Bazley against Temple for masses 1, 1 and 50 and charges −3/4, −1 and 20

In the 3D continuum (ħ = 1), three particles with masses 1, 1 and 50 and charges −3/4, −1 and 20 have
H = p₁²/2 + p₂²/2 + p₃²/100 + 3/(4r₁₂) − 15/r₁₃ − 20/r₂₃.
E is the bottom of the spectrum at zero total momentum, with no exchange symmetry imposed.

Final and intermediate bounds are rounded outwards (lower ones down, upper ones up), with the masses around a fixed centre rounded up. Gaps come from the printed bounds.

1. Bazley's projection. Since p₃² = (p₁ + p₂)² = −p₁²/2 + p₂²/3 + (2/3)((3/2)p₁ + p₂)², the kinetic energy is at least that of masses 1.02 and 0.994 around a fixed centre. Without 3/(4r₁₂) the ground state is exp(−15.3r₁₃ − 19.88r₂₃), at −459/4 − 198.8 = −313.55, and the next level is 1377/16 higher. That alone gives E ≥ −313.55. The bare ground state has ⟨r₁₂⟩ = 3/30.6 + 3/39.76 − (3·15.3² + 7·15.3·19.88 + 3·19.88²)/(2·35.18³) ≤ 0.1274, so by Cauchy–Schwarz 3/(4r₁₂) is at least (3/4)/0.1274 times its projector. That lifts this one state and leaves the next level where it is.
E ≥ −313.55 + min((3/4)/0.1274, 1377/16) ≥ −307.664. It also shows that H's second level is at least −227.488.

2. Unscreened exponents. For ψ = exp(−14.7r₁₃ − 19.6r₂₃),
Hψ/ψ = −306.1275 − 0.006/r₁₃ − 0.008/r₂₃ + 3/(4r₁₂) − 5.7624·cos θ, with θ the angle at 3.
1/r₁₃ has mean and standard deviation 14.7, and 1/r₂₃ has 19.6; cos θ has mean 0 and variance 1/3. These are independent. Particle 2's cloud has the potential 1/r − (19.6 + 1/r)e^(−39.2r), and ⟨1/r₁₂²⟩ = ∫k dk/((1 + k²/864.36)(1 + k²/1536.64))².
⟨1/r₁₂⟩ = 14.7·19.6·(14.7² + 3·14.7·19.6 + 19.6²)/34.3³ ≈ 10.45714
⟨1/r₁₂²⟩ = 2·288.12²·600.25/168.07² − 8·288.12⁴·ln(19.6/14.7)/168.07³ ≈ 187.3897, so Var(1/r₁₂) ≈ 78.038
⟨1/(r₁₂r₁₃)⟩ = 14.7²·19.6·53.9/34.3² = 194.04, so their covariance is about 40.32
⟨1/(r₁₂r₂₃)⟩ = 19.6²·14.7·49/34.3² = 235.2, so their covariance is about 30.24
⟨cos θ/r₁₂⟩ = 288.12²/34.3³ ≈ 2.0571
H's mean is −306.1275 − 0.006·14.7 − 0.008·19.6 + (3/4)·10.45714, between −298.530 and −298.529, so E ≤ −298.529. Its variance, about (0.006·14.7)² + (0.008·19.6)² + 5.7624²/3 + (9/16)·78.038 − 0.009·40.32 − 0.012·30.24 − 8.6436·2.0571, is at most 36.50.
Temple's inequality, mean − variance/(second level − mean), gives E ≥ −298.530 − 36.50/(298.529 − 227.488) ≥ −299.044.

3. Screened exponents. For ψ = exp(−14.4r₁₃ − 19.5r₂₃),
Hψ/ψ = −299.6811 − 0.312/r₁₃ − 0.11/r₂₃ + 3/(4r₁₂) − 5.616·cos θ.
1/r₁₃ has mean and standard deviation 14.4, and 1/r₂₃ has 19.5.
⟨1/r₁₂⟩ = 14.4·19.5·(14.4² + 3·14.4·19.5 + 19.5²)/33.9³ ≈ 10.3071
⟨1/r₁₂²⟩ = 2·280.8²·587.61/172.89² − 8·280.8⁴·ln(19.5/14.4)/172.89³ ≈ 182.132, so Var(1/r₁₂) ≈ 75.896
⟨1/(r₁₂r₁₃)⟩ = 14.4²·19.5·53.4/33.9² ≈ 187.889, so their covariance is about 39.467
⟨1/(r₁₂r₂₃)⟩ = 19.5²·14.4·48.3/33.9² ≈ 230.133, so their covariance is about 29.145
⟨cos θ/r₁₂⟩ = 280.8²/33.9³ ≈ 2.0239
H's mean is −299.6811 − 0.312·14.4 − 0.11·19.5 + (3/4)·10.3071, between −298.589 and −298.588, so E ≤ −298.588. Its variance, about (0.312·14.4)² + (0.11·19.5)² + 5.616²/3 + (9/16)·75.896 − 0.468·39.467 − 0.165·29.145 − 8.424·2.0239, is at most 37.67.
Temple's inequality gives E ≥ −298.589 − 37.67/(298.588 − 227.488) ≥ −299.119.

4. Retuned exponents, aimed at Temple's bound. For ψ = exp(−14.6r₁₃ − 19.6r₂₃),
Hψ/ψ = −304.6332 − 0.108/r₁₃ − 0.008/r₂₃ + 3/(4r₁₂) − 5.7232·cos θ.
1/r₁₃ has mean and standard deviation 14.6, and 1/r₂₃ has 19.6.
⟨1/r₁₂⟩ = 14.6·19.6·(14.6² + 3·14.6·19.6 + 19.6²)/34.2³ ≈ 10.414354
⟨1/r₁₂²⟩ = 2·286.16²·597.32/171² − 8·286.16⁴·ln(19.6/14.6)/171³ ≈ 185.89518, so Var(1/r₁₂) ≈ 77.436
⟨1/(r₁₂r₁₃)⟩ = 14.6²·19.6·53.8/34.2² ≈ 192.17277, so their covariance is about 40.123
⟨1/(r₁₂r₂₃)⟩ = 19.6²·14.6·48.8/34.2² ≈ 234.00903, so their covariance is about 29.888
⟨cos θ/r₁₂⟩ = 286.16²/34.2³ ≈ 2.0471
H's mean is −304.6332 − 0.108·14.6 − 0.008·19.6 + (3/4)·10.414354, between −298.557 and −298.556, so E ≤ −298.556. Its variance, about (0.108·14.6)² + (0.008·19.6)² + 5.7232²/3 + (9/16)·77.436 − 0.162·40.123 − 0.012·29.888 − 8.5848·2.0471, is at most 32.56.
Temple's inequality gives E ≥ −298.557 − 32.56/(298.556 − 227.488) ≥ −299.016.

Result: −299.016 ≤ E ≤ −298.588. Relative to the trial state's total binding, 298.588, the gaps are 5.0% (no repulsion), 3.0% (Bazley), 0.15% (Temple, unscreened exponents), 0.18% (Temple, screened exponents) and 0.14% (Temple, retuned exponents). A large basis gives −298.612 (uncertified), 0.404 above the lower bound and 0.024 below the upper. By Eckart's inequality, the ground state's weight in exp(−14.4r₁₃ − 19.5r₂₃) is at least (298.588 − 227.488)/(299.016 − 227.488) ≥ 0.9940.

Second case. Three particles with masses 1, 1 and 50 and charges −3/2, −1 and 20 have
H = p₁²/2 + p₂²/2 + p₃²/100 + 3/(2r₁₂) − 30/r₁₃ − 20/r₂₃.

1. Bazley's projection. Since p₃² = (p₁ + p₂)² = p₁²/3 − p₂²/2 + (3/2)((2/3)p₁ + p₂)², the kinetic energy is at least that of masses 0.994 and 1.02 around a fixed centre. Without 3/(2r₁₂) the ground state is exp(−29.82r₁₃ − 20.4r₂₃), at −447.3 − 204 = −651.3, and the next level is 153 higher. That alone gives E ≥ −651.3. The bare ground state has ⟨r₁₂⟩ = 3/59.64 + 3/40.8 − (3·29.82² + 7·29.82·20.4 + 3·20.4²)/(2·50.22³) ≤ 0.09157, so by Cauchy–Schwarz 3/(2r₁₂) is at least (3/2)/0.09157 times its projector.
E ≥ −651.3 + min((3/2)/0.09157, 153) ≥ −634.92. It also shows that H's second level is at least −498.3.

2. Unscreened exponents. For ψ = exp(−29.4r₁₃ − 19.6r₂₃),
Hψ/ψ = −636.7452 − 0.012/r₁₃ − 0.008/r₂₃ + 3/(2r₁₂) − 11.5248·cos θ, with θ the angle at 3.
1/r₁₃ has mean and standard deviation 29.4, and 1/r₂₃ has 19.6; cos θ has mean 0 and variance 1/3. These are independent. Particle 2's cloud has the potential 1/r − (19.6 + 1/r)e^(−39.2r), and ⟨1/r₁₂²⟩ = ∫k dk/((1 + k²/3457.44)(1 + k²/1536.64))².
⟨1/r₁₂⟩ = 29.4·19.6·(29.4² + 3·29.4·19.6 + 19.6²)/49³ = 14.5824
⟨1/r₁₂²⟩ = 2·576.24²·1248.52/480.2² − 8·576.24⁴·ln(29.4/19.6)/480.2³ ≈ 365.826, so Var(1/r₁₂) ≈ 153.18
⟨1/(r₁₂r₁₃)⟩ = 29.4²·19.6·68.6/49² ≈ 484.042, so their covariance is about 55.319
⟨1/(r₁₂r₂₃)⟩ = 19.6²·29.4·78.4/49² ≈ 368.794, so their covariance is about 82.979
⟨cos θ/r₁₂⟩ = 576.24²/49³ = 2.8224
H's mean is −636.7452 − 0.012·29.4 − 0.008·19.6 + (3/2)·14.5824, between −615.39 and −615.38, so E ≤ −615.38. Its variance, about (0.012·29.4)² + (0.008·19.6)² + 11.5248²/3 + (9/4)·153.18 − 0.036·55.319 − 0.024·82.979 − 34.5744·2.8224, is at most 287.6.
Temple's inequality, mean − variance/(second level − mean), gives E ≥ −615.39 − 287.6/(615.38 − 498.3) ≥ −617.85.

3. Screened exponents. For ψ = exp(−29r₁₃ − 19r₂₃),
Hψ/ψ = −613.02 − 0.42/r₁₃ − 0.62/r₂₃ + 3/(2r₁₂) − 11.02·cos θ.
1/r₁₃ has mean and standard deviation 29, and 1/r₂₃ has 19.
⟨1/r₁₂⟩ = 29·19·(29² + 3·29·19 + 19²)/48³ ≈ 14.224401
⟨1/r₁₂²⟩ = 2·551²·1202/480² − 8·551⁴·ln(29/19)/480³ ≈ 348.32059, so Var(1/r₁₂) ≈ 145.99
⟨1/(r₁₂r₁₃)⟩ = 29²·19·67/48² ≈ 464.66710, so their covariance is about 52.159
⟨1/(r₁₂r₂₃)⟩ = 19²·29·77/48² ≈ 349.87543, so their covariance is about 79.612
⟨cos θ/r₁₂⟩ = 551²/48³ ≈ 2.7452
H's mean is −613.02 − 0.42·29 − 0.62·19 + (3/2)·14.224401, between −615.65 and −615.64, so E ≤ −615.64. Its variance, about (0.42·29)² + (0.62·19)² + 11.02²/3 + (9/4)·145.99 − 1.26·52.159 − 1.86·79.612 − 33.06·2.7452, is at most 351.6.
Temple's inequality gives E ≥ −615.65 − 351.6/(615.64 − 498.3) ≥ −618.65.

4. Retuned exponents, aimed at Temple's bound. For ψ = exp(−29.3r₁₃ − 19.3r₂₃),
Hψ/ψ = −627.7998 − 0.114/r₁₃ − 0.314/r₂₃ + 3/(2r₁₂) − 11.3098·cos θ.
1/r₁₃ has mean and standard deviation 29.3, and 1/r₂₃ has 19.3.
⟨1/r₁₂⟩ = 29.3·19.3·(29.3² + 3·29.3·19.3 + 19.3²)/48.6³ ≈ 14.42134
⟨1/r₁₂²⟩ = 2·565.49²·1230.98/486² − 8·565.49⁴·ln(29.3/19.3)/486³ ≈ 357.9565, so Var(1/r₁₂) ≈ 149.98
⟨1/(r₁₂r₁₃)⟩ = 29.3²·19.3·67.9/48.6² ≈ 476.3101, so their covariance is about 53.765
⟨1/(r₁₂r₂₃)⟩ = 19.3²·29.3·77.9/48.6² ≈ 359.9541, so their covariance is about 81.622
⟨cos θ/r₁₂⟩ = 565.49²/48.6³ ≈ 2.7857
H's mean is −627.7998 − 0.114·29.3 − 0.314·19.3 + (3/2)·14.42134, between −615.57 and −615.56, so E ≤ −615.56. Its variance, about (0.114·29.3)² + (0.314·19.3)² + 11.3098²/3 + (9/4)·149.98 − 0.342·53.765 − 0.942·81.622 − 33.9294·2.7857, is at most 238.2.
Temple's inequality gives E ≥ −615.57 − 238.2/(615.56 − 498.3) ≥ −617.61.

Result: −617.61 ≤ E ≤ −615.64. Relative to the trial state's total binding, 615.64, the gaps are 5.8% (no repulsion), 3.1% (Bazley), 0.36% (Temple, unscreened exponents), 0.49% (Temple, screened exponents) and 0.32% (Temple, retuned exponents). A large basis gives −615.74 (uncertified). By Eckart's inequality, the ground state's weight in exp(−29r₁₃ − 19r₂₃) is at least (615.64 − 498.3)/(617.61 − 498.3) ≥ 0.983.